A donor with three different masses

The masses along x, y and z are 1, 1.25 and 10. In effective atomic units H = ½p_x² + 0.4p_y² + 0.05p_z² − 1/r. Enclose E, the lowest level with even parity under x → −x, odd parity under y → −y and even parity under z → −z, in the 3D continuum.

Bounds are rounded outwards (lower ones down, upper ones up). Gaps and percentages come from the printed numbers.

Lowering every inverse mass to 0.1 leaves a Coulomb level with n = 2, so E ≥ −1/(2·0.1·2²) ≥ −1.2500. The kinetic energy contains 0.05(p_x² + p_y² + p_z²) and 0.35(p_x² + p_y²). Each can take part of the charge, as a Coulomb problem in 3 and 2 dimensions with n ≥ 2 and 3/2. Shares in the ratio 0.4 : 1.575 give E ≥ −1/3.95 ≥ −0.2532. From above, the trial function r e^(−λr) with nℓ, abs(m) = 2p, 1 has ⟨H⟩ = 0.35λ² − 0.5λ, and λ = 0.71 gives E ≤ −0.1785.

To prove E ≥ ε, show that H − ε has no negative eigenvalue. For a share t of the kinetic energy, write H − ε = [t(p² + λ²)/2 − 1/r] + W. The bracket is diagonal in the Sturmians, which are Coulomb functions with the common exponent λ and ⟨1/r⟩ = 1. Its entries are tλn − 1, with n = radial nodes + ℓ + 1, so only the first few are negative. W is a sum of squares ‖Xψ‖². Projecting each Xψ on a few Sturmians can only lower it, and leaves a finite matrix (Bazley–Fox).

Take t = 0.1, λ = 2.35 and ε = −0.2762, so that W = 0.45p_x² + 0.35p_y² + 0.000075. Drop the last term, which is positive. Let c₁ to c₈ be ψ's coefficients on (nℓ, abs(m)) = (2p, 1), (3p, 1), (4p, 1), (4f, 3), (4f, 1), (5p, 1), (5f, 3), (5f, 1). The bracket is nonnegative on all others, and on these it gives
  −0.53c₁² − 0.295c₂² − 0.06c₃² − 0.06c₄² − 0.06c₅² + 0.175c₆² + 0.175c₇² + 0.175c₈².
Projected on n ≤ 4, the term in p_x² adds
  0.4029(c₁ + (3/8)c₂ − (√10/10)c₃ − (3/2)c₄ + (√15/10)c₅ − (3√5/40)c₆ − (3√2/8)c₇ + (√30/40)c₈)²
  + 0.3966(c₂ − (√5/5)c₆ − √2 c₇ + (√30/15)c₈)².
The term in p_y² adds
  0.9661(c₁ + (33/74)c₂ − (8√10/185)c₃ + (18/37)c₄ + 0.3768c₅ − (6√5/185)c₆ + (9√2/74)c₇ + (9√30/370)c₈)²
  + 1.100(c₂ + (7√10/55)c₃ − (1/33)c₄ − (√15/165)c₅ − (4√5/55)c₆ + (3√2/11)c₇ + (3√30/55)c₈)²
  + 0.9421(c₃ − (√10/42)c₄ − (√6/42)c₅ + (√2/2)c₆ − (2√5/21)c₇ − (2√3/21)c₈)²
  + 0.4700(c₄ + (√2/4)c₇)²
  + 0.4700(c₅ + (√2/4)c₈)²
  + 0.4113(c₆)²
  + 0.4113(c₇)²
  + 0.4113(c₈)².
The sum has the diagonal 0.839, 1.45, 1.12, 1.55, 0.611, 1.18, 1.79, 0.846. Eliminating c₈ down to c₁ gives the pivots 0.846, 1.78, 1.11, 0.545, 1.37, 0.746, 0.663, 0.049. With no negative pivots, E ≥ −0.2762.

Now every square is projected on n ≤ N + 1 and ℓ ≤ max ℓ + 1. The upper bound is Rayleigh–Ritz's on n ≤ N, with its own λ, and both are checked in interval arithmetic.
N | max ℓ | functions | λ | t | lower | upper | gap/binding | seconds, given λ
2 | 1 | 1 | 2.4 | 0.099 | −0.31 | −0.178 | 0.65 | 0.03
3 | 2 | 2 | 1.7 | 0.099 | −0.252 | −0.178 | 0.37 | 0.04
4 | 3 | 5 | 1.8 | 0.099 | −0.225 | −0.1959 | 0.14 | 0.04
6 | 5 | 14 | 1.8 | 0.099 | −0.2050 | −0.2003 | 0.023 | 0.04
8 | 7 | 30 | 1.8 | 0.099 | −0.20222 | −0.20145 | 0.0038 | 0.04
11 | 10 | 70 | 1.8 | 0.099 | −0.201844 | −0.201706 | 6.8e-4 | 0.06
15 | 11 | 154 | 2 | 0.099 | −0.2017919 | −0.201772 | 9.9e-5 | 0.08
21 | 13 | 336 | 2 | 0.099 | −0.2017851 | −0.2017816 | 1.7e-5 | 0.2
29 | 16 | 672 | 2 | 0.099 | −0.20178395 | −0.20178331 | 3.2e-6 | 1
The binding energy obeys 0.20178331 ≤ −E ≤ 0.20178395, and relative gaps use its lower end. The earlier lower bounds fall short of the best upper one by 519% (heaviest mass), 25% (split charge) and 37% (the worked projection).

At N = 15 and ε = −0.2017919, W = 0.4505p_x² + 0.3505p_y² + 0.0005p_z² + 0.0037919. Without the term in p_x², the bound is −0.31; without p_y², the bound is −0.68; without p_z², the bound is −0.20200.

Keeping only the lowest angular momenta, at N = 15 and the same λ, with t searched afresh:
max ℓ | its weight in ψ at N = 29 (uncertified) | lower | upper
1 | 0.8492 | −0.31 | −0.178
3 | 0.1272 | −0.2095 | −0.1964
5 | 0.0198 | −0.2029 | −0.2005
7 | 0.0031 | −0.20197 | −0.20153
9 | 5.1e-4 | −0.201818 | −0.201732

The best Ritz function's moments (uncertified), with the first trial's in brackets, are ⟨1/r⟩ ≈ 0.404 (0.355), ⟨x²⟩ ≈ 3.18 (2.98), ⟨y²⟩ ≈ 8.18 (8.93), ⟨z²⟩ ≈ 0.681 (2.98), ⟨p_x²⟩ ≈ 0.0960 (0.101), ⟨p_y²⟩ ≈ 0.333 (0.302) and ⟨p_z²⟩ ≈ 0.408 (0.101).

Other levels, bounded the same way:
sector | level | lower | upper | level − E ≥ | ≤
even in x, even in y, even in z | 1 | −1.00663 | −1.00641 | −0.80485 | −0.80462
even in x, even in y, odd in z | 1 | −0.42196 | −0.42191 | −0.22018 | −0.22012
even in x, odd in y, odd in z | 1 | −0.13316 | −0.13314 | 0.06862 | 0.06865

The sector's lowest level of H + gp_z² is concave in g, and its slope is the mean ⟨p_z²⟩. So the chords between lower bounds at ±g and E ≤ −0.20178331 enclose that mean.
g | lower at g | lower at −g | mean ≥ | ≤
0.01 | −0.19797939 | −0.20621437 | 0.380 | 0.444
0.002 | −0.20097957 | −0.20261300 | 0.401 | 0.415
0.0002 | −0.20170243 | −0.20186572 | 0.4044 | 0.4121